A particle in a floor plan of nine rectangles

A · B · ·
C D E F G
H I · · ·

The columns are 3, 1, 2, 1 and 3 wide, and the rows, from the top, 4, 1 and 3 high. Bound the lowest eigenvalue λ of the continuum −∇² in the lettered region, with ψ = 0 on its walls. Then bound the probabilities of some well-occupied rectangles.

Bounds, including those on probabilities, are rounded outwards (lower ones down, upper ones up). Gaps and the probabilities' ranges come from the printed bounds.

Enlarging the region lowers λ, so the enclosing 10×8 box gives λ ≥ π²(1/100 + 1/64) ≥ 0.2529. Rounding it into a disc of the same area 42 also lowers it (Faber–Krahn), so λ ≥ 2.4048²π/42 ≥ 0.4325. Along a wall-to-wall chord of length ℓ, the kinetic energy is at least π²/ℓ² per unit probability. Summed over the axis-parallel chords through a point, 1/ℓ² is 1/100 + 1/64 = 41/1600 in C; 1/100 + 1/25 = 1/20 in E; 1/100 + 1/16 = 29/400 in D; 1/64 + 1/16 = 5/64 in H; 1/16 + 1/16 = 1/8 in I; 1/64 + 1/9 = 73/576 in A; and no less in B, F and G. So λ ≥ 41π²/1600 ≥ 0.2529.

The inscribed 4×4 rectangle CDHI gives λ ≤ π²/8 ≤ 1.234. A better trial state mixes the normalized ground states of two rectangles, each extended by zero: u₁ on CDHI (4×4, level 1.234) and u₂ on ACH (3×8, level 1.251). Where they overlap, (∫uᵢuⱼ, ∫∇uᵢ·∇uⱼ) is (0.534, 0.413) for u₁u₂. These are rounded to the safe side, and ψ = u₁ + u₂ has ∫ψ² ≥ 3.068 and ∫|∇ψ|² ≤ 3.311, so λ ≤ 1.080.

Hersch's method gives each shared edge its own number p, and adds p∫ψ² over that edge to the energy on one side and −p∫ψ² on the other, which changes nothing in total. Each rectangle then separates into intervals with these Robin coefficients at their ends (∞ at walls), and λ is at least the lowest rectangle's level. The table gives each interval's two coefficients and its ground state, with rounded constants and coordinates measured within the rectangle, and adds up the exact levels, each rounded down.

rectangle | x ends: ground state | y ends: ground state | level ≥
A | (∞, ∞): sin(πx/3) | (−0.42, ∞): sinh(0.382(4−y)) | 1.096 − 0.147 = 0.949
B | (∞, ∞): sin(πx/2) | (−1.23, ∞): sinh(1.23(4−y)) | 2.467 − 1.513 = 0.954
C | (∞, 1.23): sin(0.846x) | (−0.11, 0.42): cos(0.489y + 0.22) | 0.716 + 0.238 = 0.954
D | (−1.23, 1.86): sinh(1.18(1−x) + 0.75) | (−0.05, ∞): sin(1.54(1−y)) | −1.390 + 2.366 = 0.976
E | (−1.86, 2.98): sinh(1.86(2−x) + 0.73) | (∞, 1.23): sin(2.10y) | −3.458 + 4.412 = 0.954
F | (−2.98, 2.98): exp(−2.98x) | (∞, ∞): sin(πy) | −8.881 + 9.869 = 0.988
G | (−2.98, ∞): sinh(2.98(3−x)) | (∞, ∞): sin(πy) | −8.881 + 9.869 = 0.988
H | (∞, 0.77): sin(0.783x) | (∞, 0.11): sin(0.586y) | 0.612 + 0.342 = 0.954
I | (−0.77, ∞): sin(0.812(1−x)) | (∞, 0.05): sin(0.554y) | 0.659 + 0.306 = 0.965

Hence λ ≥ 0.949, set by A. Subdividing tightens this. Each row below uses the optimal p on its grid for the lower bound, and Rayleigh–Ritz with piecewise biquadratic functions for the upper one. Graded parts grow as 1:3:5:… from both ends.

parts per side | numbers p | functions | lower | upper | gap/upper | time
1 | 9 | 19 | 0.955 | 1.007 | 5.2% | 8 ms
2 equal | 54 | 109 | 0.966 | 0.995 | 2.9% | 20 ms
4 equal | 252 | 505 | 0.977 | 0.991 | 1.4% | 30 ms
8 equal | 1080 | 2161 | 0.9830 | 0.9890 | 0.61% | 0.1 s
8 graded | 1080 | 2161 | 0.9855 | 0.9884 | 0.29% | 0.1 s
16 graded | 4464 | 8929 | 0.98738 | 0.98820 | 0.083% | 0.5 s

The certificate's 0.949 closes 93% of the gap between Faber–Krahn's 0.4325 and the upper bound 0.98820.

Add a potential ±v where the ground state has probability P. As a trial state it gives λ(±v) ≤ λ ± vP, so with λ ≤ 0.98820, Hersch's lower bounds on λ(+v) and λ(−v) confine P.

place | v | λ(+v) ≥ | λ(−v) ≥ | proved range of P | best trial state
H | 0.1 | 1.03757 | 0.93142 | 49.3% to 56.8% | 53.3%
C | 0.2 | 1.03146 | 0.93748 | 21.6% to 25.4% | 23.4%
A | 0.1 | 1.00254 | 0.96726 | 14.3% to 21.0% | 17.4%
I | 0.5 | 1.00832 | 0.95961 | 4.0% to 5.8% | 4.8%